A spin-6 Bose gas with collision energies 9, 3, 6, 0, 8, 8, 4: bounds for all particle numbers

N bosons of spin f = 6 share one spatial mode, so each has 13 states. With n_F the number of pairs of total spin F = 0, 2, 4, 6, 8, 10, 12,
H = 9 n₀ + 3 n₂ + 6 n₄ + 8 n₈ + 8 n₁₀ + 4 n₁₂.
Bound the ground-state energy E_N for every N, and the energy per pair e = lim 2E_N/N².

Bounds are rounded outwards (lower ones down, upper ones up), and the certificate's constant and x_F terms down. Gaps and percentages come from the printed numbers, and pair fractions are rounded to sum to 1.

The energy per pair is linear in the fractions x_F of pairs with each F, and any condensate bounds it from above. In one Zeeman state the x_F are squared Clebsch–Gordan coefficients, and the energies are about 4 for |6⟩, 5.913 for |5⟩, 6.360 for |4⟩, 4.481 for |3⟩, 5.129 for |2⟩, 4.810 for |1⟩ and 5.217 for |0⟩. The lowest has x = (0, 0, 0, 0, 0, 0, 1). Among all superpositions of two Zeeman states, the following have the two lowest interior minima. The state √p |6⟩ + √(1 − p) |−3⟩ has at most 4 p² + 4.4812 (1 − p)² + 6.9423 p(1 − p), which is at most 3.819 at p = 0.656. The state √p |6⟩ + √(1 − p) |−4⟩ has at most 4 p² + (1024/161) (1 − p)² + 7.0542 p(1 − p), which is at most 3.933 at p = 0.857. Varying all 13 amplitudes gives e ≤ 3.819, with x ≈ (0, 0, 0.083, 0.265, 0.142, 0.037, 0.473).

For k = 1, …, 12, the rank-k multipole's square, N + 2 Σ R_k(F) n_F with the 6j symbol R_k(F) = 13{6 6 F; 6 6 k}, isn't negative. So G_k = Σ R_k(F) x_F ≥ −1/(N − 1), which tends to 0. Minimizing over the x_F under such conditions bounds e from below. Start from e ≥ 0 at x₆ = 1, and each time impose the violated one that gains most. Only the closest runners-up are named, and bounds come from the unrounded minima.
1. G₈ = (49742 x₀ − 23902 x₂ + 17461 x₄ − 16485 x₆ + 18657 x₈ + 6193 x₁₀ + 121 x₁₂)/49742 is −0.331 there. Imposing G₈ ≥ 0 gives e ≥ 2.240, at x₀ ≈ 0.249 and x₆ ≈ 0.751. In its place, G₅ (which was −0.17) would give 1.681, G₁ (which was −0.50) would give 1.473 and G₄ (which was −0.27) would give 1.271.
2. G₇ = (−106590 x₀ + 36822 x₂ − 6935 x₄ − 8145 x₆ + 8145 x₈ + 29425 x₁₀ + 1089 x₁₂)/106590 is −0.306 there. Imposing G₇ ≥ 0 gives e ≥ 3.634, at x₂ ≈ 0.167, x₄ ≈ 0.522 and x₆ ≈ 0.311. In its place, G₁ (which was −0.62) would give 2.974, G₉ (which was −0.12) would give 2.767 and G₅ (which was −0.38) would give 2.745.
3. G₄ = (47124 x₀ + 17136 x₂ − 17297 x₄ − 12600 x₆ + 16542 x₈ − 1584 x₁₀ + 9801 x₁₂)/47124 is −0.214 there. Imposing G₄ ≥ 0 gives e ≥ 3.760, at x₂ ≈ 0.067, x₄ ≈ 0.243, x₆ ≈ 0.165 and x₁₂ ≈ 0.525. In its place, G₁ (which was −0.71) would give 3.742.
4. G₉ = (−9044 x₀ + 4522 x₂ − 3192 x₄ + 1505 x₆ + 2762 x₈ + 349 x₁₀ + 4 x₁₂)/9044 is −0.025 there. Imposing G₉ ≥ 0 gives e ≥ 3.762, at x₂ ≈ 0.063, x₄ ≈ 0.224, x₆ ≈ 0.201, x₈ ≈ 0.045 and x₁₂ ≈ 0.467.
All 12 now hold. As Σ x_F = 1,
9 x₀ + 3 x₂ + 6 x₄ + 8 x₈ + 8 x₁₀ + 4 x₁₂ ≥ 3.7619 + 8.79 G₈ + 9.28 G₇ + 0.582 G₄ + 0.0887 G₉ + 5.2348 x₀ + 0.598 x₁₀,
so for every N, 3.7619 N(N − 1) − 18.7407 N ≤ 2E_N ≤ 3.819 N(N − 1). This certificate is rounded. The unrounded one, which isn't printed, proves the stronger 3.762.

Unrounded, the best condensate has, for k ≤ 8, G₁ ≈ 0.20, G₂ ≈ 0.21, G₃ ≈ 0.32, G₄ ≈ 0.046, G₅ ≈ 0.022, G₆ ≈ 0.060, G₇ ≈ 0.00016, G₈ ≈ 9.6×10⁻⁶. With its energy rounded up to 3.819, the excess of 0.0571 over 3.7619 comes from the certificate's terms (multiplier times value in the unrounded state), led by 0.582·0.0457 for G₄ (47%), 0.598·0.0367 for x₁₀ (38%), 0.0887·0.0599 for G₉ (9%) and 9.28·0.000159 for G₇ (3%). The other 3% is rounding and smaller terms.

Any q of the bosons have at least the q-particle ground energy, so that energy per pair also bounds e. It can be taken for the plain H, or after subtracting the best multiples of the G_k.
q | levels | e ≥, plain | e ≥, with G_k | gap | time
2 | 7 | 0.000 | 3.762 | 3.9% | 1 ms
3 | 25 | 0.000 | 3.762 | 3.9% | 0.2 s
4 | 86 | 2.014 | 3.763 | 3.8% | 0.6 s
6 | 676 | 2.428 | 3.765 | 3.7% | 3 s
Gaps are shares of 482/91 − 3.819, the gain over the mean pair energy. So 3.765 ≤ e ≤ 3.819, with the lower bound from the row q = 6, whose own certificate isn't printed. With the energy capped at that upper bound, the linear program proves that the optimal condensate has x₀ ≤ 0.010 and a spin per boson, √(42 G₁), of at most 4.41.

At finite N, the bounds on E_N are:
N | ≥ (same certificate) | ≥ (linear program at this N) | ≤ (diagonalization) | ≤ (condensate)
4 | −15.0 | 2.9 | 12.1 | 23.0
5 | −9.3 | 8.8 | 24.3 | 38.2
6 | 0.2 | 19.4 | 36.5 | 57.3
8 | 30.3 | 50.1 | 84.5 | 107.0
9 | 51.0 | 70.9 | 108.8 | 137.5